Rabi model: lowest level of a sector

A doublet (σz = ±1, σ₊ = σ₋† = |↑⟩⟨↓|) couples to an untruncated oscillator a. In units of a's quantum,
H = a†a + 0.5σz + 0.8(a + a†)(σ₊ + σ₋).
Enclose the lowest energy E among the states that H connects to |0,↑⟩ (no quanta).

Bounds, which may include a small safety margin, are rounded outwards (lower ones down, upper ones up). Gaps, misses and percentage errors come from the printed numbers.

aσ₋ annihilates |0,↑⟩, and a†σ₋ and a†σ₊ alternately generate |0,↑⟩, |1,↓⟩, |2,↑⟩, |3,↓⟩, |4,↑⟩, …. In this chain d(n) = ⟨n|H|n⟩ and β(n) = ⟨n−1|H|n⟩², counting sites from 0.
|2j,↑⟩: d(2j) = 2j + 0.5, β(2j) = 0.64(2j).
|2j+1,↓⟩: d(2j+1) = (2j+1) − 0.5 = 2j + 0.5, β(2j+1) = 0.64(2j+1).
Thus d = 0.5, 0.5, 2.5, 2.5, 4.5, 4.5, 6.5, 6.5, … and β = 0, 0.64, 1.28, 1.92, 2.56, 3.2, 3.84, 4.48, ….

For any weight q > 0, a link can lower the energy by at most qψ(n)² + (β/q)ψ(n−1)², by a completed square. So H ≥ diag R, with R(n) = d(n) − q(n) − β(n+1)/q(n+1) and q(0) = 0. The weights q(2j) = 2j and q(2j+1) = 0.625(2j+1) give
R(2j) = 2j + 0.5 − 2j − 1.024 = −0.524,
R(2j+1) = 2j + 0.5 − 0.625(2j+1) − 0.64 = 0.75j − 0.765.
So R = −0.524, −0.765, −0.524, −0.015, −0.524, … and E ≥ R(1) = −0.765.

Now keep sites 0 to 6 exact. For the tail, q(2j) = 0.8(2j) and q(2j+1) = 0.8(2j+1) give
R(2j) = 2j + 0.5 − 0.8(2j) − 0.8 = 0.4j − 0.3,
R(2j+1) = 2j + 0.5 − 0.8(2j+1) − 0.8 = 0.4j − 1.1.
Beyond site 6, R(n) ≥ R(7) = 0.1 ≥ x = −0.617, so there the pivots of H − x, eliminated inwards by p(n) = d(n) − x − β(n+1)/p(n+1), are at least q(n). From q(7) = 5.6, rounding down:
p(6): 7.117 − 4.48/5.6 → 6.317
p(5): 5.117 − 3.84/6.317 → 4.509
p(4): 5.117 − 3.2/4.509 → 4.407
p(3): 3.117 − 2.56/4.407 → 2.536
p(2): 3.117 − 1.92/2.536 → 2.359
p(1): 1.117 − 1.28/2.359 → 0.574
p(0): 1.117 − 0.64/0.574 → 0.002
All are positive, so E ≥ −0.617. The state ψ = (36, −50, 24, −13, 5, −2, 1) has Σψ² = 4571 and Σdψ² = 648 + 1250 + 1440 + 422.5 + 112.5 + 18 + 6.5 = 3897.5, and the links subtract 2(1800√0.64 + 1200√1.28 + 312√1.92 + 65√2.56 + 10√3.2 + 2√3.84) ≥ 6711.5, so ⟨H⟩ ≤ (3897.5 − 6711.5)/4571 ≤ −0.615.

The coupling lowers the level by S = d(0) − E ≈ 1.12. Each row is a separate certificate, whose pivots keep more digits than the worked ones.
last site kept | lower (pivots) | upper (chain cut there) | gap/S | time
1 | −0.80 | −0.29 | 0.46 | 4 ms
2 | −0.70 (tail) | −0.53 | 0.15 | 4 ms
4 | −0.6166 | −0.6131 | 0.0031 | 3 ms
5 | −0.61626 | −0.61568 | 5.2e-4 | 4 ms
7 | −0.6160872 | −0.6160813 | 5.3e-6 | 4 ms
9 | −0.616085594 | −0.616085559 | 3.1e-8 | 5 ms
(tail): set by the least R further out.

The bound −0.765 misses by 13% of S, of which 87% is ⟨R⟩ − R(1) and 13% the dropped squares. Uncertified, ⟨a†a⟩ ≈ 0.938 and ⟨σz⟩ ≈ −0.174.

Site 0 has the same d as a neighbour, so nondegenerate perturbation theory about it doesn't exist. Without the even links (rotating-wave approximation) the lowest level is in the pair |0,↑⟩, |1,↓⟩, at 0.5 − √(0² + 0.64) ≈ −0.3000, which is too high by 28% of S.

With the couplings scaled by λ, new round weights, and the miss and S taken from each row's upper bound:
λ | bound from the least R | E | its miss/S
0.25 | 0.2600 | [0.2806, 0.2807] | 9.4%
0.5 | 0.0000 | [0.0233, 0.0234] | 4.9%
1.5 | −1.690 | [−1.465, −1.464] | 12%
2 | −2.860 | [−2.585, −2.584] | 8.9%
3 | −6.160 | [−5.772, −5.771] | 6.2%